Raising a lower bound with dressed operators: 6 electrons in 5 orbitals of the cation [CH2+]Cl

The cation CH₂Cl⁺ (SMILES [CH2+]Cl). It lies in the yz plane. Bond lengths in Å: C–Cl 1.57; C–H4 1.10. We keep 6 electrons in 5 localized RHF/def2-SVP orbitals, and freeze the other 18. Filled in the mean field: 1 = σ(C–H4), 2 = πx(C–Cl), 3 = py(Cl). Empty: 4 = πx*(C–Cl), 5 = σ*(C–H4).

Let a_p and b_p remove an up and a down electron from orbital p, and E_pq = a_p†a_q + b_p†b_q. Then H = Σ h_pq E_pq + ½ Σ (pq|rs) (E_pq E_rs − δ_qr E_ps) is defined by these rounded integrals, with h_pq = h_qp and (pq|rs) = (qp|rs) = (rs|pq). Any others are set to zero. That can drop small repulsion integrals, apart from their mean field, which we add to h. With that and the rounding, this H is only a model of the active space. Energies are in millihartree.
h11 = −2874, h22 = −2747, h33 = −2703, h44 = −2459, h55 = −1919, h13 = 67, h15 = −182, h24 = 13, h35 = −9
(11|11) = 727, (11|22) = 298, (11|33) = 258, (11|44) = 474, (11|55) = 643, (22|22) = 479, (22|33) = 449, (22|44) = 385, (22|55) = 285, (33|33) = 542, (33|44) = 330, (33|55) = 251, (44|44) = 530, (44|55) = 439, (55|55) = 636
(12|12) = 7, (13|13) = 3, (14|14) = 40, (15|15) = 151, (23|23) = 25, (24|24) = 88, (25|25) = 4, (34|34) = 6, (35|35) = 6, (45|45) = 24
(11|13) = 16, (11|15) = 21, (11|24) = 99, (11|35) = −28, (22|13) = −10, (22|15) = 49, (22|24) = −55, (22|35) = 14, (33|13) = −10, (33|15) = 33, (33|24) = −76, (33|35) = 26, (44|13) = −4, (44|15) = 106, (44|24) = 81, (44|35) = −7, (55|13) = 15, (55|15) = −22, (55|24) = 87, (55|35) = −30
(12|14) = 16, (12|23) = −2, (12|25) = 4, (12|45) = 11, (13|15) = −11, (14|25) = 10, (14|45) = 27, (15|24) = 31, (15|35) = 8, (23|34) = −12, (23|45) = −3, (24|35) = −15, (25|45) = 9

E₀ is the lowest energy of this finite-basis H for 6 electrons with total spin 0. ⟨H⟩ is linear in the moments γ_pq = ⟨E_pq⟩ and Γ(pq|rs) = ⟨E_pq E_rs⟩ − δ_qr γ_ps, the spin-free one- and two-electron reduced density matrices (RDMs). As H is real, we can take the state to be real, with γ_pq = γ_qp and Γ(pq|rs) = Γ(rs|pq) = Γ(qp|sr). Minimizing ⟨H⟩ over all values of the moments that meet a chosen set of necessary conditions is a semidefinite program, and gives a lower bound (the variational 2-RDM method, or bootstrap).

Our operators are the excitations E_pq, the triplet excitations M_pq = √6 b_p†a_q, the singlet pairs S_pq = b_q a_p + b_p a_q, the triplet pairs T_pq = √6 a_q a_p, the hole pairs S† and T†, and c_p = √2 a_p and c†. The square roots only clear fractions. Averaging a state over all directions of its spin leaves γ and Γ unchanged, so we always do so, for trial states too. Then γ and Γ determine the averages of our operators' products, through ⟨a_p†a_q⟩ = γ_pq/2, ⟨a_p†b_r†b_s a_q⟩ = [2Γ(pq|rs) + Γ(ps|rq)]/6 and ⟨a_p†a_r†a_s a_q⟩ = [Γ(pq|rs) − Γ(ps|rq)]/6, and the same with a and b exchanged.

The N-representability conditions that we impose are:
- Sum rules, two for the number of electrons and one for the total spin: Σ γ_pp = 6, Σ_r Γ(pq|rr) = 5γ_pq and Σ_r Γ(pr|rq) = −γ_pq.
- The square O†O has ⟨O†O⟩ ≥ 0 for every real combination O of the operators in a chosen basis, so that their moment matrix ⟨A†B⟩ is positive semidefinite. It has a block for each type of operator, and the constant 1 counts as type E. Complete blocks give the P (S, T), Q (S†, T†) and G (E, M) conditions.

For a cubic operator O, the three-body terms cancel in the anticommutator {O†, O} = O†O + OO†, which we take as its square. So ⟨{O†, O}⟩ ≥ 0 is one more condition on the same moments (Erdahl). Cubic operators in the basis get blocks of their own, with entries ⟨{A†, B}⟩. The blocks Ec and Ma hold the products E_pq c_r (spin 1/2) and M_pq a_r (spin 3/2), and if complete they give the T2 condition. Sc and Ta hold S_pq c_r (spin 1/2) and T_pq a_r (spin 3/2), and give T1. Not all are independent, as S_pq c_r + S_qr c_p + S_rp c_q = 0.

This H is small enough to diagonalize, so we do that first. To make a trial state, we take the main kets of the exact lowest state, and optimize and round their amplitudes. This trial state, which we don't normalize, gives an upper bound. In its kets, pq creates the singlet pair a_p†b_q† + a_q†b_p†, and pp creates a_p†b_p†.
ψ = 1000|11 22 33⟩ − 119|11 33 44⟩ − 86|22 33 55⟩ + 46|11 24 33⟩ − 32|22 33 44⟩ − 25|15 24 33⟩ − 14|14 25 33⟩ + 11|33 44 55⟩ + 10|11 24 35⟩ + 9|13 22 55⟩ + 7|15 33 44⟩ − 5|15 22 33⟩ − 5|24 33 55⟩ − 4|11 22 44⟩ − 4|11 35 44⟩ − 3|11 22 55⟩
Its energy is U ≈ −10977.708, and its correlation energy, counted from its first ket, is 28. The orbitals hold 1.98, 1.97, 2.00, 0.04 and 0.02 electrons, each rounded separately. By the gap we mean U minus the lower bound, and by a gain or loss a rise or fall of the lower bound. We also use E₀ to judge our progress and decide when to stop.

We start with every linear and quadratic operator in the basis. The bound is then −10979.011.

The solver's cost grows with the size of the moment matrix, so here we add dressed operators: fixed combinations of up to 7 terms, each of which takes only one row. To find candidates, we take the matrix that each cubic block would have if it were complete, as 1 − θ times its value at the minimizer plus θ times its value in ψ. We search it for small submatrices with a negative eigenvalue, and round the lowest eigenvectors of the most promising. There are three ways to use each: imposing only its own square, adding it to the basis as one operator, so that it can mix with the others in its block, and adding each of its terms separately. Each way includes the one before. At each step we try each candidate as one operator, and keep the one that gains most. Afterwards we compare the three ways for the winner and a random sample of the others. Choices are made before rounding, and ties or very near ties are broken arbitrarily. Gains, losses and computed bounds follow from the rounded gaps, so a very small gain or loss shows as zero. Moments, matrix entries, weights and other diagnostics are each rounded from unrounded values, so they can disagree in the last digits, or show as zero when small. Numbers are computed in floating point unless they are called proved. Proved bounds are rounded outwards, and the windows between them come from the printed numbers, as do percentages. By the minimizer we mean the optimal moments, taken near their analytic centre if they aren't unique.

The dual solution is a certificate: it writes ⟨H⟩ as the bound plus nonnegative terms, such as weighted squares. A term's slack is its value in ψ, so the slacks add up to the gap and show where the bound, or ψ, falls short. In a tight certificate, an operator's square can therefore have a large weight only if the operator nearly annihilates ψ. A certificate's split into squares isn't unique, so squares that we quote in different places can come from different splits.

Step 1. The gap is 1.303. We try 12 candidates, and show 5.
Slack in each block or other part of the certificate, leaving out any that rounds to zero: E 0.75, M 0.18, S 0.07, S† 0.16, T† 0.14.
Terms with most slack, taking at most one from each block: the square of E45 − 0.98 E12 + 0.78 E21 − 0.65 E54 + … with weight 33 has 0.42; the square of M11 + 0.43 M31 + 0.24 M22 − 0.22 M44 + … with weight 44 has 0.13.
The minimizer has Γ(12|45) = −0.019 (−0.015 in ψ; coefficient 22 in ⟨H⟩, counting every term with this moment). For A = M11a5, B = M12a4 and C = M21a4,
⟨{A†, A}⟩ = 3γ11 − 3Γ(11|11) − Γ(11|55) − 2Γ(15|51) = 0.0006
⟨{A†, B}⟩ = Γ(12|54) − Γ(14|52) = −0.0003, ⟨{B†, B}⟩ = 3γ11 − 2Γ(11|22) − 2Γ(11|44) − Γ(12|21) − Γ(14|41) + Γ(22|44) − Γ(24|42) = 0.004
⟨{A†, C}⟩ = −2Γ(12|45) − Γ(15|42) = 0.024, ⟨{B†, C}⟩ = −3Γ(12|12) = −0.017, ⟨{C†, C}⟩ = 3γ22 − 2Γ(11|22) + Γ(11|44) − Γ(12|21) − Γ(14|41) − 2Γ(22|44) − Γ(24|42) = 0.12
So O = A − 0.4B − 0.2C has ⟨{O†, O}⟩ = −0.0060, against 0.00063 in ψ.
θ | O | ⟨{O†, O}⟩ | in ψ | gain from its square | as one operator | as separate terms
0 | E45c1 − 0.9 E41c5 + 0.4 E21c1 + 0.2 E54c1 − 0.1 E14c5 − 0.05 E15c4 | −0.018 | 0.0074 | 0.310 | 0.310 | 0.514
0.7 | E41c5 − 0.1 E21c3 + 0.1 E43c5 + 0.03 E14c5 | −0.0048 | 0.00037 | 0.253 | 0.253 | 0.260
0 | M41a5 − 0.6 M42a4 + 0.4 M52a5 − 0.3 M11a2 − 0.1 M21a3 − 0.05 M14a5 | −0.013 | 0.0023 | 0.565 | 0.565 | 0.718
0 | M11a5 − 0.4 M12a4 − 0.2 M21a4 | −0.0060 | 0.00063 | 0.293 | 0.293 | 0.424
0.7 | S55c1 − 0.4 S44c1 − 0.05 S22c1 | −0.012 | 0.0009 | 0.181 | 0.181 | 0.210
We keep M41a5 − 0.6 M42a4 + 0.4 M52a5 − 0.3 M11a2 − 0.1 M21a3 − 0.05 M14a5. To see why M41a5 and M14a5 go together, note that (M41a5)†|22 33 44⟩ = −(M14a5)†|11 22 33⟩. These kets have amplitudes −32 and 1000 in ψ, so they cancel in the adjoint of M41a5 − 0.032 M14a5. Its square averages to 0.0011 in ψ, against 0.0071 for M41a5 alone.

Step 2. The gap is 0.738. We try 14 candidates, and show 6.
Slack by part: E 0.29, M 0.12, S 0.02, S† 0.06, T† 0.08, Ma 0.17.
The minimizer has γ55 = 0.0187 (0.0174 in ψ) and γ44 = 0.0386 (0.0364 in ψ). For A = S55c1, B = S44c1 and C = S22c1,
⟨{A†, A}⟩ = 8 − 4γ11 − 8γ55 + 4Γ(11|55) + 4Γ(55|55) = 0.007
⟨{A†, B}⟩ = 4Γ(45|45) = 0.023, ⟨{B†, B}⟩ = 8 − 4γ11 − 8γ44 + 4Γ(11|44) + 4Γ(44|44) = 0.147
⟨{A†, C}⟩ = 4Γ(25|25) = 0.006, ⟨{B†, C}⟩ = 4Γ(24|24) = −0.94, ⟨{C†, C}⟩ = 8 − 4γ11 − 8γ22 + 4Γ(11|22) + 4Γ(22|22) = 7.79
So O = A − 0.6B − 0.07C has ⟨{O†, O}⟩ = −0.0093, against 0.0039 in ψ.
θ | O | ⟨{O†, O}⟩ | in ψ | gain from its square | as one operator | as separate terms
0 | E41c5 − 0.2 E21c1 − 0.2 E45c1 − 0.1 E21c3 + 0.1 E52c5 + 0.04 E14c5 | −0.0042 | 0.0017 | 0.079 | 0.079 | 0.087
0 | E41c5 + 0.04 E14c5 | −0.0026 | 0.0012 | 0.035 | 0.035 | 0.038
0 | M52a4 + 0.6 M42a5 − 0.07 M24a5 | −0.0074 | 0.0026 | 0.045 | 0.045 | 0.056
0 | M11a2 + 0.6 M42a4 + 0.5 M22a4 | −0.0080 | 0.00057 | 0.066 | 0.098 | 0.161
0 | S55c1 − 0.6 S44c1 − 0.07 S22c1 | −0.0093 | 0.0039 | 0.045 | 0.045 | 0.057
0.7 | S55c1 − 0.4 S44c1 + 0.3 S25c4 + 0.2 S11c5 − 0.05 S22c1 − 0.01 S11c3 | −0.0093 | 0.00027 | 0.091 | 0.091 | 0.140
We keep M11a2 + 0.6 M42a4 + 0.5 M22a4.

Step 3. The gap is 0.640. We try 14 candidates, and show 5.
θ | O | ⟨{O†, O}⟩ | in ψ | gain from its square | as one operator | as separate terms
0 | E25c1 + 0.3 E15c2 + 0.24 E12c5 − 0.2 E45c5 + 0.05 E54c1 − 0.03 E52c1 + 0.01 E43c1 | −0.0021 | 0.0023 | 0.022 | 0.022 | 0.030
0 | E25c1 + 0.2 E12c5 + 0.2 E15c2 − 0.2 E45c5 − 0.02 E52c1 | −0.0013 | 0.0025 | 0.010 | 0.010 | 0.014
0.7 | M52a4 + 0.4 M42a5 − 0.05 M24a5 | −0.0026 | 0.00032 | 0.017 | 0.017 | 0.017
0 | S45c2 − S55c1 + 0.9 S44c1 + 0.8 S14c2 − 0.8 S25c4 + 0.1 S22c1 | −0.021 | 0.0081 | 0.085 | 0.085 | 0.124
0 | S55c1 − 0.8 S44c1 + 0.7 S25c4 − 0.6 S45c2 − 0.07 S22c1 | −0.010 | 0.0068 | 0.043 | 0.043 | 0.067
We keep S45c2 − S55c1 + 0.9 S44c1 + 0.8 S14c2 − 0.8 S25c4 + 0.1 S22c1. Note that S44c1|11 33 44⟩ = S22c1|11 22 33⟩. These kets have amplitudes −119 and 1000 in ψ, so they cancel in S44c1 + 0.12 S22c1. Its square averages to 0.057 in ψ, against 0.17 for S44c1 alone.

Step 4. The gap is 0.555. We try 14 candidates, and show 5.
Terms with most slack: the square of M41a5 − 0.67 M42a4 − 0.42 M11a2 + 0.4 M52a5 + … with weight 57 has 0.13; the square of E15 − 0.35 E24 − 0.28 E55 + 0.67 + … with weight 261 has 0.09; the square of S45c2 − S55c1 + 0.9 S44c1 + 0.8 S14c2 + … with weight 6.9 has 0.06.
The minimizer has γ55 = 0.0185 (0.0174 in ψ). For A = S11c5, B = S15c3, C = S33c5 and D = S44c5,
⟨{A†, A}⟩ = 8 − 8γ11 − 4γ55 + 4Γ(11|11) + 4Γ(11|55) = 0.0067
⟨{A†, B}⟩ = 2γ13 − 2Γ(11|13) + 2Γ(15|53) = −0.0029, ⟨{B†, B}⟩ = 4 − 2γ11 − 2γ33 − 2γ55 + Γ(11|33) + 2Γ(11|55) + 2Γ(15|51) + Γ(33|55) = 0.006
⟨{A†, C}⟩ = 4Γ(13|13) = 0.0046, ⟨{B†, C}⟩ = 2γ13 − 2Γ(13|33) − 2Γ(13|55) − 2Γ(15|53) = 0.004, ⟨{C†, C}⟩ = 8 − 8γ33 − 4γ55 + 4Γ(33|33) + 4Γ(33|55) = 0.07
⟨{A†, D}⟩ = 4Γ(14|14) = −0.241, ⟨{B†, D}⟩ = −2Γ(14|34) = −0.003, ⟨{C†, D}⟩ = 4Γ(34|34) = −0.05, ⟨{D†, D}⟩ = 8 − 8γ44 − 4γ55 + 4Γ(44|44) + 4Γ(44|55) = 7.77
So O = A + 0.4B − 0.1C + 0.03D has ⟨{O†, O}⟩ = −0.0024, against 0.00034 in ψ.
θ | O | ⟨{O†, O}⟩ | in ψ | gain from its square | as one operator | as separate terms
0 | E45c1 − 0.6 E41c5 + 0.4 E21c1 − 0.1 E45c5 − 0.05 E14c5 − 0.03 E15c4 − 0.02 E25c5 | −0.0034 | 0.0031 | 0.030 | 0.030 | 0.044
0.7 | M32a4 − 0.9 M22a5 − 0.9 M52a4 + 0.5 M31a5 − 0.4 M42a5 − 0.2 M21a4 − 0.01 M42a3 | −0.0087 | 0.00060 | 0.032 | 0.032 | 0.041
0 | S55c1 − S55c3 − 0.4 S35c1 − 0.3 S44c1 − 0.1 S11c3 − 0.04 S22c1 | −0.0075 | 0.0027 | 0.021 | 0.022 | 0.096
0 | S11c5 + 0.4 S15c3 − 0.1 S33c5 + 0.03 S44c5 | −0.0024 | 0.00034 | 0.048 | 0.078 | 0.091
0 | S45c1 − 0.6 S14c5 + 0.4 S22c4 + 0.3 S55c2 − 0.1 S11c4 | −0.0041 | 0.0043 | 0.012 | 0.012 | 0.023
We keep S11c5 + 0.4 S15c3 − 0.1 S33c5 + 0.03 S44c5. Note that (S11c5)†|22 33 44⟩ = (S44c5)†|11 22 33⟩. These kets have amplitudes −32 and 1000 in ψ, so they cancel in the adjoint of S11c5 + 0.032 S44c5. Its square averages to 0.0017 in ψ, against 0.010 for S11c5 alone.

Step 5. The gap is 0.477. We try 15 candidates, and show 6.
Slack by part: E 0.140, M 0.041, S 0.016, S† 0.050, T† 0.058, Ma 0.097, Sc 0.075.
The minimizer has γ44 = 0.0373 (0.0364 in ψ) and Γ(12|45) = −0.0168 (−0.0148 in ψ; coefficient 22 in ⟨H⟩). For A = S12c4, B = S14c2, C = S24c5 and D = S22c5,
⟨{A†, A}⟩ = 4 − 2γ11 − 2γ22 − 2γ44 + 2Γ(11|22) + Γ(11|44) + 2Γ(12|21) + Γ(22|44) = 0.0092
⟨{A†, B}⟩ = −2 + γ11 + γ22 + γ44 − Γ(11|22) − Γ(11|44) − Γ(12|21) − Γ(14|41) + Γ(24|42) = 0.0042, ⟨{B†, B}⟩ = 4 − 2γ11 − 2γ22 − 2γ44 + Γ(11|22) + 2Γ(11|44) + 2Γ(14|41) + Γ(22|44) = 0.0052
⟨{A†, C}⟩ = γ15 − Γ(12|25) + Γ(14|45) − Γ(15|22) = −0.0044, ⟨{B†, C}⟩ = γ15 + Γ(12|25) − Γ(14|45) − Γ(15|44) = 0.0047, ⟨{C†, C}⟩ = 4 − 2γ22 − 2γ44 − 2γ55 + 2Γ(22|44) + Γ(22|55) + 2Γ(24|42) + Γ(44|55) = 0.024
⟨{A†, D}⟩ = 2Γ(12|45) = −0.0336, ⟨{B†, D}⟩ = −2Γ(12|45) − 2Γ(15|42) = 0.0073, ⟨{C†, D}⟩ = −4γ24 + 4Γ(22|24) + 2Γ(24|55) = 0.051, ⟨{D†, D}⟩ = 8 − 8γ22 − 4γ55 + 4Γ(22|22) + 4Γ(22|55) = 0.165
So O = A − 0.6B − 0.4C + 0.3D has ⟨{O†, O}⟩ = −0.0045, against 0.0010 in ψ.
θ | O | ⟨{O†, O}⟩ | in ψ | gain from its square | as one operator | as separate terms
0 | E21c5 + 0.4 E45c5 − 0.2 E12c5 − 0.02 E25c5 + 0.02 E51c2 + 0.02 E52c1 + 0.01 E41c3 | −0.0024 | 0.0021 | 0.031 | 0.031 | 0.034
0 | M11a5 − 0.3 M21a2 − 0.3 M21a4 | −0.0018 | 0.0016 | 0.026 | 0.026 | 0.049
0 | M11a5 − 0.2 M21a4 | −0.0010 | 0.0011 | 0.019 | 0.019 | 0.030
0 | S12c4 + 0.8 S55c1 − 0.7 S24c1 − 0.5 S44c1 + 0.4 S22c5 + 0.4 S25c4 | −0.012 | 0.0043 | 0.043 | 0.055 | 0.148
0 | S12c4 − 0.6 S14c2 − 0.4 S24c5 + 0.3 S22c5 | −0.0045 | 0.0010 | 0.038 | 0.043 | 0.104
0 | S12c4 + 0.4 S55c1 + 0.2 S22c5 − 0.2 S44c1 | −0.0034 | 0.00089 | 0.055 | 0.070 | 0.101
We keep S12c4 + 0.4 S55c1 + 0.2 S22c5 − 0.2 S44c1. Since S44c1 takes an electron from the nearly empty πx*(C–Cl), and its adjoint puts an electron into the nearly full σ(C–H4), both nearly annihilate ψ, and its square averages to only 0.17 there.

Step 6. The gap is 0.407. We try 13 candidates, and show 5.
Terms with most slack: the square of M41a5 − 0.83 M42a4 − 0.68 M11a2 + 0.4 M52a5 + … with weight 31 has 0.07; the square of E24 + 0.45 E55 + 0.44 E11 − 1.43 + … with weight 146 has 0.06; the square of S12c4 + S55c1 + 0.91 S11c5 − 0.74 S44c1 + … with weight 13 has 0.06.
The minimizer has Γ(45|54) = −0.0011 (0.0005 in ψ; coefficient 24 in ⟨H⟩) and γ55 = 0.0182 (0.0174 in ψ). For A = S45c1, B = S55c2 and C = S11c4,
⟨{A†, A}⟩ = 4 − 2γ11 − 2γ44 − 2γ55 + Γ(11|44) + Γ(11|55) + 2Γ(44|55) + 2Γ(45|54) = 0.0053
⟨{A†, B}⟩ = 2Γ(12|45) = −0.0336, ⟨{B†, B}⟩ = 8 − 4γ22 − 8γ55 + 4Γ(22|55) + 4Γ(55|55) = 0.184
⟨{A†, C}⟩ = 2γ15 − 2Γ(11|15) − 2Γ(14|45) − 2Γ(15|44) = 0.015, ⟨{B†, C}⟩ = 0, ⟨{C†, C}⟩ = 8 − 8γ11 − 4γ44 + 4Γ(11|11) + 4Γ(11|44) = 0.18
So O = A + 0.2B − 0.1C has ⟨{O†, O}⟩ = −0.0020, against 0.0014 in ψ.
θ | O | ⟨{O†, O}⟩ | in ψ | gain from its square | as one operator | as separate terms
0.7 | E45c1 + 0.32 E21c1 − 0.14 E45c5 + 0.1 E45c3 − 0.09 E23c1 − 0.03 E14c5 − 0.03 E15c4 | −0.0023 | 0.00081 | 0.044 | 0.044 | 0.046
0 | M11a5 − 0.4 M12a4 − 0.2 M21a4 | −0.00093 | 0.00063 | 0.021 | 0.021 | 0.027
0.7 | M52a5 − 0.8 M42a4 − 0.6 M54a5 + 0.4 M51a4 − 0.1 M53a4 − 0.02 M51a2 + 0.01 M34a5 | −0.0086 | 0.00088 | 0.029 | 0.043 | 0.062
0 | S45c1 + 0.2 S55c2 − 0.1 S11c4 | −0.0020 | 0.0014 | 0.015 | 0.015 | 0.019
0.7 | S45c1 − 0.4 S15c2 − 0.3 S15c4 + 0.24 S55c2 − 0.01 S11c2 − 0.01 S23c1 + 0.01 S55c4 | −0.0052 | 0.00049 | 0.044 | 0.044 | 0.047
We keep E45c1 + 0.32 E21c1 − 0.14 E45c5 + 0.1 E45c3 − 0.09 E23c1 − 0.03 E14c5 − 0.03 E15c4. Since E23c1 puts an electron into the nearly full πx(C–Cl), and its adjoint puts an electron into the nearly full py(Cl), both nearly annihilate ψ, and its square averages to only 0.066 there.

Step 7. The gap is 0.363. We try 13 candidates, and show 5.
The minimizer has Γ(15|15) = −0.1724 (−0.1705 in ψ; coefficient 151 in ⟨H⟩). For A = M13a5, B = M11a5, C = M51a3 and D = M42a3,
⟨{A†, A}⟩ = 3γ11 − 2Γ(11|33) − 2Γ(11|55) − Γ(13|31) − Γ(15|51) + Γ(33|55) − Γ(35|53) = 0.04585
⟨{A†, B}⟩ = −3Γ(11|13) + Γ(13|55) − Γ(15|53) = −0.0036, ⟨{B†, B}⟩ = 3γ11 − 3Γ(11|11) − Γ(11|55) − 2Γ(15|51) = 0.003
⟨{A†, C}⟩ = 3Γ(15|15) = −0.5172, ⟨{B†, C}⟩ = −3Γ(15|35) = 0.058, ⟨{C†, C}⟩ = 3γ55 + Γ(11|33) − 2Γ(11|55) − Γ(13|31) − Γ(15|51) − 2Γ(33|55) − Γ(35|53) = 5.94
⟨{A†, D}⟩ = 2Γ(14|25) + Γ(15|24) = −0.097, ⟨{B†, D}⟩ = 0, ⟨{C†, D}⟩ = −2Γ(12|45) − Γ(15|42) = 0.02, ⟨{D†, D}⟩ = 3γ44 + Γ(22|33) − 2Γ(22|44) − Γ(23|32) − Γ(24|42) − 2Γ(33|44) − Γ(34|43) = 5.87
So O = A − 0.3B + 0.09C + 0.02D has ⟨{O†, O}⟩ = −0.0013, against 0.00058 in ψ.
θ | O | ⟨{O†, O}⟩ | in ψ | gain from its square | as one operator | as separate terms
0 | M13a5 − 0.8 M11a5 − 0.2 M32a4 + 0.1 M21a4 + 0.1 M51a3 + 0.02 M42a3 | −0.0031 | 0.00056 | 0.018 | 0.018 | 0.026
0 | M13a5 − 0.3 M11a5 + 0.09 M51a3 + 0.02 M42a3 | −0.0013 | 0.00058 | 0.007 | 0.007 | 0.008
0 | M11a5 − 0.7 M13a5 − 0.2 M21a4 − 0.07 M51a3 | −0.0015 | 0.0013 | 0.006 | 0.006 | 0.014
0 | S55c3 − 0.7 S55c1 + 0.2 S44c1 + 0.09 S11c3 + 0.03 S22c1 − 0.01 S33c1 | −0.0032 | 0.00091 | 0.008 | 0.028 | 0.071
0.7 | S55c3 − 0.1 S15c3 + 0.086 S11c3 − 0.01 S33c1 | −0.0015 | 0.00017 | 0.006 | 0.023 | 0.052
We keep S55c3 − 0.7 S55c1 + 0.2 S44c1 + 0.09 S11c3 + 0.03 S22c1 − 0.01 S33c1. Note that S55c3|22 33 55⟩ = S11c3|11 22 33⟩. These kets have amplitudes −86 and 1000 in ψ, so they cancel in S55c3 + 0.086 S11c3. Its square averages to 0.00079 in ψ, against 0.060 for S55c3 alone.

Step 8. The gap is 0.335. We try 12 candidates, and show 6.
The minimizer has γ44 = 0.0371 (0.0364 in ψ). For A = S44c2, B = S14c5, C = S11c2 and D = S33c2,
⟨{A†, A}⟩ = 8 − 4γ22 − 8γ44 + 4Γ(22|44) + 4Γ(44|44) = 0.00657
⟨{A†, B}⟩ = 2Γ(14|52) = 0.0004, ⟨{B†, B}⟩ = 4 − 2γ11 − 2γ44 − 2γ55 + 2Γ(11|44) + Γ(11|55) + 2Γ(14|41) + Γ(44|55) = 0.0008
⟨{A†, C}⟩ = 4Γ(14|14) = −0.228, ⟨{B†, C}⟩ = 2Γ(14|25) = −0.036, ⟨{C†, C}⟩ = 8 − 8γ11 − 4γ22 + 4Γ(11|11) + 4Γ(11|22) = 7.79
⟨{A†, D}⟩ = 4Γ(34|34) = −0.065, ⟨{B†, D}⟩ = 0, ⟨{C†, D}⟩ = 4Γ(13|13) = 0.00, ⟨{D†, D}⟩ = 8 − 4γ22 − 8γ33 + 4Γ(22|33) + 4Γ(33|33) = 7.86
So O = A + 0.4B + 0.03C + 0.01D has ⟨{O†, O}⟩ = −0.0010, against 0.00042 in ψ.
θ | O | ⟨{O†, O}⟩ | in ψ | gain from its square | as one operator | as separate terms
0 | M54a5 + 0.6 M22a4 + 0.2 M52a5 − 0.1 M21a5 − 0.1 M32a5 − 0.01 M52a3 | −0.0019 | 0.00027 | 0.011 | 0.016 | 0.031
0.7 | M54a5 − 0.4 M21a5 + 0.3 M52a5 − 0.1 M32a5 − 0.013 M51a2 − 0.01 M52a3 | −0.0013 | 0.00021 | 0.014 | 0.027 | 0.033
0 | M22a4 − 0.2 M12a5 − 0.2 M41a5 | −0.00067 | 0.00076 | 0.010 | 0.011 | 0.025
0 | M22a4 − 0.16 M12a5 | −0.00058 | 0.00050 | 0.008 | 0.009 | 0.013
0 | S44c2 + 0.4 S14c5 + 0.03 S11c2 + 0.01 S33c2 | −0.0010 | 0.00042 | 0.007 | 0.007 | 0.009
0.7 | S44c2 + 0.6 S14c5 − 0.2 S25c1 + 0.03 S11c2 − 0.006 S12c3 + 0.005 S33c2 | −0.0016 | 0.00016 | 0.014 | 0.014 | 0.036
We keep M54a5 − 0.4 M21a5 + 0.3 M52a5 − 0.1 M32a5 − 0.013 M51a2 − 0.01 M52a3.

Step 9. The gap is 0.308. We try 8 candidates, and show 5.
The minimizer has γ44 = 0.0371 (0.0364 in ψ) and Γ(14|41) = −0.0346 (−0.0340 in ψ; coefficient 40 in ⟨H⟩). For A = S14c5, B = S45c1, C = S55c2 and D = S12c3,
⟨{A†, A}⟩ = 4 − 2γ11 − 2γ44 − 2γ55 + 2Γ(11|44) + Γ(11|55) + 2Γ(14|41) + Γ(44|55) = 0.00044
⟨{A†, B}⟩ = −2 + γ11 + γ44 + γ55 − Γ(11|44) − Γ(14|41) + Γ(15|51) − Γ(44|55) − Γ(45|54) = −0.00094, ⟨{B†, B}⟩ = 4 − 2γ11 − 2γ44 − 2γ55 + Γ(11|44) + Γ(11|55) + 2Γ(44|55) + 2Γ(45|54) = 0.0075
⟨{A†, C}⟩ = −2Γ(12|45) − 2Γ(15|42) = 0.0082, ⟨{B†, C}⟩ = 2Γ(12|45) = −0.0337, ⟨{C†, C}⟩ = 8 − 4γ22 − 8γ55 + 4Γ(22|55) + 4Γ(55|55) = 0.186
⟨{A†, D}⟩ = Γ(24|35) = 0.044, ⟨{B†, D}⟩ = −Γ(24|35) − Γ(25|34) = −0.018, ⟨{C†, D}⟩ = −2Γ(15|35) = 0.04, ⟨{D†, D}⟩ = 4 − 2γ11 − 2γ22 − 2γ33 + 2Γ(11|22) + Γ(11|33) + 2Γ(12|21) + Γ(22|33) = 3.90
So O = A − 0.3B − 0.1C − 0.01D has ⟨{O†, O}⟩ = −0.00064, against 0.00044 in ψ.
θ | O | ⟨{O†, O}⟩ | in ψ | gain from its square | as one operator | as separate terms
0 | M22a4 − 0.7 M11a4 − 0.6 M11a2 − 0.4 M12a5 − 0.4 M21a5 − 0.1 M31a4 − 0.02 M14a5 | −0.0018 | 0.00056 | 0.018 | 0.023 | 0.054
0 | M42a4 + 0.5 M11a2 − 0.1 M51a4 | −0.00067 | 0.00022 | 0.006 | 0.011 | 0.021
0.7 | M42a4 − 0.7 M22a4 + 0.5 M11a2 + 0.1 M12a5 − 0.08 M51a4 − 0.04 M12a3 + 0.01 M14a5 | −0.0014 | 0.00009 | 0.007 | 0.008 | 0.049
0 | M11a5 − 0.2 M12a4 − 0.2 M21a4 + 0.1 M13a5 + 0.1 M53a5 | −0.00056 | 0.00023 | 0.015 | 0.015 | 0.016
0 | S14c5 − 0.3 S45c1 − 0.1 S55c2 − 0.01 S12c3 | −0.00064 | 0.00044 | 0.006 | 0.006 | 0.007
We keep M22a4 − 0.7 M11a4 − 0.6 M11a2 − 0.4 M12a5 − 0.4 M21a5 − 0.1 M31a4 − 0.02 M14a5.

Step 10. The gap is 0.285. We try 12 candidates, and show 5.
Slack by part: E 0.068, M 0.018, S 0.010, S† 0.047, T† 0.037, Ec 0.024, Ma 0.038, Sc 0.043.
Terms with most slack: the square of E15 + 0.95 E24 + 0.42 E44 − 1.34 + … with weight 127 has 0.041; the square of M11a2 + 0.49 M42a4 + 0.47 M54a5 + 0.32 M11a4 + … with weight 35 has 0.026.
The minimizer has Γ(44|44) = 0.0306 (0.0300 in ψ) and Γ(12|45) = −0.0168 (−0.0148 in ψ; coefficient 22 in ⟨H⟩). For A = M42a4, B = M11a2, C = M51a4 and D = M51a2,
⟨{A†, A}⟩ = 3γ44 − Γ(22|44) − 2Γ(24|42) − 3Γ(44|44) = 0.00301
⟨{A†, B}⟩ = Γ(11|44) + 2Γ(14|41) = −0.00211, ⟨{B†, B}⟩ = 3γ11 − 3Γ(11|11) − Γ(11|22) − 2Γ(12|21) = 0.0018
⟨{A†, C}⟩ = −2Γ(12|45) − Γ(15|42) = 0.0208, ⟨{B†, C}⟩ = −Γ(12|45) − 2Γ(15|42) = −0.0090, ⟨{C†, C}⟩ = 3γ55 + Γ(11|44) − 2Γ(11|55) − Γ(14|41) − Γ(15|51) − 2Γ(44|55) − Γ(45|54) = 0.138
⟨{A†, D}⟩ = 2Γ(14|45) + Γ(15|44) = −0.005, ⟨{B†, D}⟩ = 3γ15 − 3Γ(11|15) − Γ(12|25) − 2Γ(15|22) = 0.03, ⟨{C†, D}⟩ = Γ(11|24) − Γ(12|41) − 2Γ(24|55) − Γ(25|54) = 0.23, ⟨{D†, D}⟩ = 3γ55 + Γ(11|22) − 2Γ(11|55) − Γ(12|21) − Γ(15|51) − 2Γ(22|55) − Γ(25|52) = 5.84
So O = A + 0.3B − 0.14C + 0.005D has ⟨{O†, O}⟩ = −0.00059, against 0.00027 in ψ.
θ | O | ⟨{O†, O}⟩ | in ψ | gain from its square | as one operator | as separate terms
0 | M42a4 + 0.3 M11a2 − 0.14 M51a4 + 0.005 M51a2 | −0.00059 | 0.00027 | 0.009 | 0.022 | 0.034
0.7 | M42a4 − 0.12 M51a4 + 0.006 M51a2 + 0.004 M14a5 | −0.00040 | 0.000025 | 0.005 | 0.016 | 0.032
0 | S45c1 − 0.7 S14c5 + 0.2 S55c2 + 0.1 S34c5 − 0.01 S11c2 − 0.01 S23c1 + 0.01 S55c4 | −0.0015 | 0.00074 | 0.016 | 0.016 | 0.020
0 | S14c5 − 0.9 S45c1 − 0.3 S34c5 − 0.2 S55c2 − 0.01 S55c4 | −0.0011 | 0.0010 | 0.007 | 0.007 | 0.007
0 | S14c5 + 0.2 S45c3 − 0.05 S55c2 | −0.00034 | 0.00031 | 0.007 | 0.007 | 0.008
We keep M42a4 + 0.3 M11a2 − 0.14 M51a4 + 0.005 M51a2.

Step 11. The gap is 0.263. We try 12 candidates, and show 5.
θ | O | ⟨{O†, O}⟩ | in ψ | gain from its square | as one operator | as separate terms
0 | M21a5 − 0.34 M41a5 − 0.3 M23a5 + 0.27 M12a5 + 0.024 M14a5 + 0.02 M51a2 | −0.00064 | 0.00041 | 0.010 | 0.017 | 0.036
0.7 | M11a2 − 0.2 M11a4 + 0.14 M21a5 − 0.1 M12a3 + 0.1 M51a4 + 0.06 M12a5 − 0.03 M21a3 | −0.00038 | 0.000045 | 0.007 | 0.013 | 0.044
0.7 | M11a2 + 0.14 M21a5 − 0.1 M12a3 + 0.1 M12a5 + 0.07 M51a4 − 0.03 M21a3 | −0.00030 | 0.000063 | 0.005 | 0.012 | 0.042
0 | S45c2 − 0.7 S25c4 − 0.3 S12c4 + 0.3 S44c1 | −0.00084 | 0.0010 | 0.002 | 0.008 | 0.015
0.7 | S14c5 + 0.9 S44c2 − 0.8 S45c1 − 0.5 S34c5 − 0.12 S55c2 + 0.036 S11c2 − 0.006 S55c4 | −0.0017 | 0.00033 | 0.008 | 0.008 | 0.015
We keep M21a5 − 0.34 M41a5 − 0.3 M23a5 + 0.27 M12a5 + 0.024 M14a5 + 0.02 M51a2.

Step 12. The gap is 0.246. We try 10 candidates, and show 4.
θ | O | ⟨{O†, O}⟩ | in ψ | gain from its square | as one operator | as separate terms
0 | M41a5 + 0.2 M23a5 − 0.13 M21a3 + 0.1 M43a5 − 0.035 M14a5 | −0.00029 | 0.00027 | 0.004 | 0.017 | 0.037
0 | M11a4 + 0.23 M12a5 + 0.2 M41a5 + 0.1 M31a4 − 0.08 M51a4 | −0.00028 | 0.00026 | 0.005 | 0.017 | 0.029
0.7 | S15c4 + 0.5 S15c2 − 0.2 S44c2 − 0.18 S55c2 + 0.05 S35c2 − 0.013 S13c2 − 0.005 S55c4 | −0.00064 | 0.000050 | 0.027 | 0.027 | 0.040
0.7 | S45c1 − 0.2 S15c2 + 0.2 S44c2 + 0.18 S55c2 − 0.01 S23c1 + 0.007 S55c4 | −0.00065 | 0.00015 | 0.009 | 0.009 | 0.010
We keep S15c4 + 0.5 S15c2 − 0.2 S44c2 − 0.18 S55c2 + 0.05 S35c2 − 0.013 S13c2 − 0.005 S55c4.

Step 13. The gap is 0.219. We try 9 candidates, and show 5.
θ | O | ⟨{O†, O}⟩ | in ψ | gain from its square | as one operator | as separate terms
0 | M22a5 − 0.8 M13a5 + 0.5 M21a2 + 0.4 M21a4 − 0.3 M31a5 − 0.07 M51a3 + 0.04 M24a5 | −0.00090 | 0.0013 | 0.003 | 0.003 | 0.004
0 | M11a5 − 0.2 M21a2 − 0.2 M21a4 + 0.1 M13a5 | −0.00018 | 0.00010 | 0.002 | 0.002 | 0.002
0 | S14c2 − 0.9 S12c4 − 0.7 S25c4 − 0.3 S22c5 + 0.04 S44c3 | −0.00081 | 0.00059 | 0.003 | 0.009 | 0.012
0.7 | S55c3 − 0.7 S25c4 + 0.087 S11c3 + 0.04 S44c3 + 0.016 S44c5 − 0.01 S33c1 | −0.00056 | 0.00011 | 0.003 | 0.010 | 0.021
0 | S45c2 − 0.7 S25c4 − 0.3 S12c4 + 0.27 S44c1 − 0.1 S23c4 | −0.00046 | 0.00055 | 0.002 | 0.004 | 0.010
We keep S55c3 − 0.7 S25c4 + 0.087 S11c3 + 0.04 S44c3 + 0.016 S44c5 − 0.01 S33c1. Note that (S25c4)†|11 24 33⟩ = 0.5 (S44c5)†|11 22 33⟩. These kets have amplitudes 46 and 1000 in ψ, so they cancel in the adjoint of S25c4 − 0.023 S44c5. Its square averages to 0.00046 in ψ, against 0.0046 for S25c4 alone.

With 13 dressed operators, the bound is −10977.917 and the gap is 0.209. We stop here to keep the program small. The operators' squares alone would leave a gap of 0.400, and their separate terms (47 operators) would leave 0.129.
For comparison, a greedy search with up to 13 plain operators picks these, with the gap after each: M14a5, M41a5 and M42a4 → 0.857; M32a3 → 0.738; M51a4 → 0.613; M21a3 → 0.525; M21a5 → 0.495; M12a5 → 0.463; M43a5 → 0.434; M23a5 → 0.395; M22a4 → 0.351; M51a2 → 0.320; M11a4 → 0.273.

Completing every cubic block would leave a gap of 0.026.

The sum-of-squares certificate for the conditions that we chose, rounded to rational numbers and verified in exact arithmetic, proves E₀ ≥ −10977.917. These are some of its main squares:
weight | operator | slack
181 | E15 + 0.44 E24 + 0.19 E44 − 0.52 + … | 0.026
107 | S22† − 0.51 S24† + 0.25 S11† + 0.1 S44† + … | 0.006
93 | E24 + 0.44 E44 + 0.42 E55 − 1.57 + … | 0.020
92 | S11† + 0.25 S13† − 0.14 S35† + 0.09 S55† + … | 0.016
91 | S55 + 0.09 S11 + 0.07 S44 − 0.07 S15 + … | 0.004
64 | M15 + 0.29 M24 + 0.16 M22 + 0.13 M11 + … | 0.009

With the trial state, we have proved −10977.917 ≤ E₀ ≤ −10977.707, a window of 0.210, or 0.75% of ψ's correlation energy. Our earlier diagonalization gave E₀ ≈ −10977.734, so the lower bound is off by 0.183 and the upper by 0.027.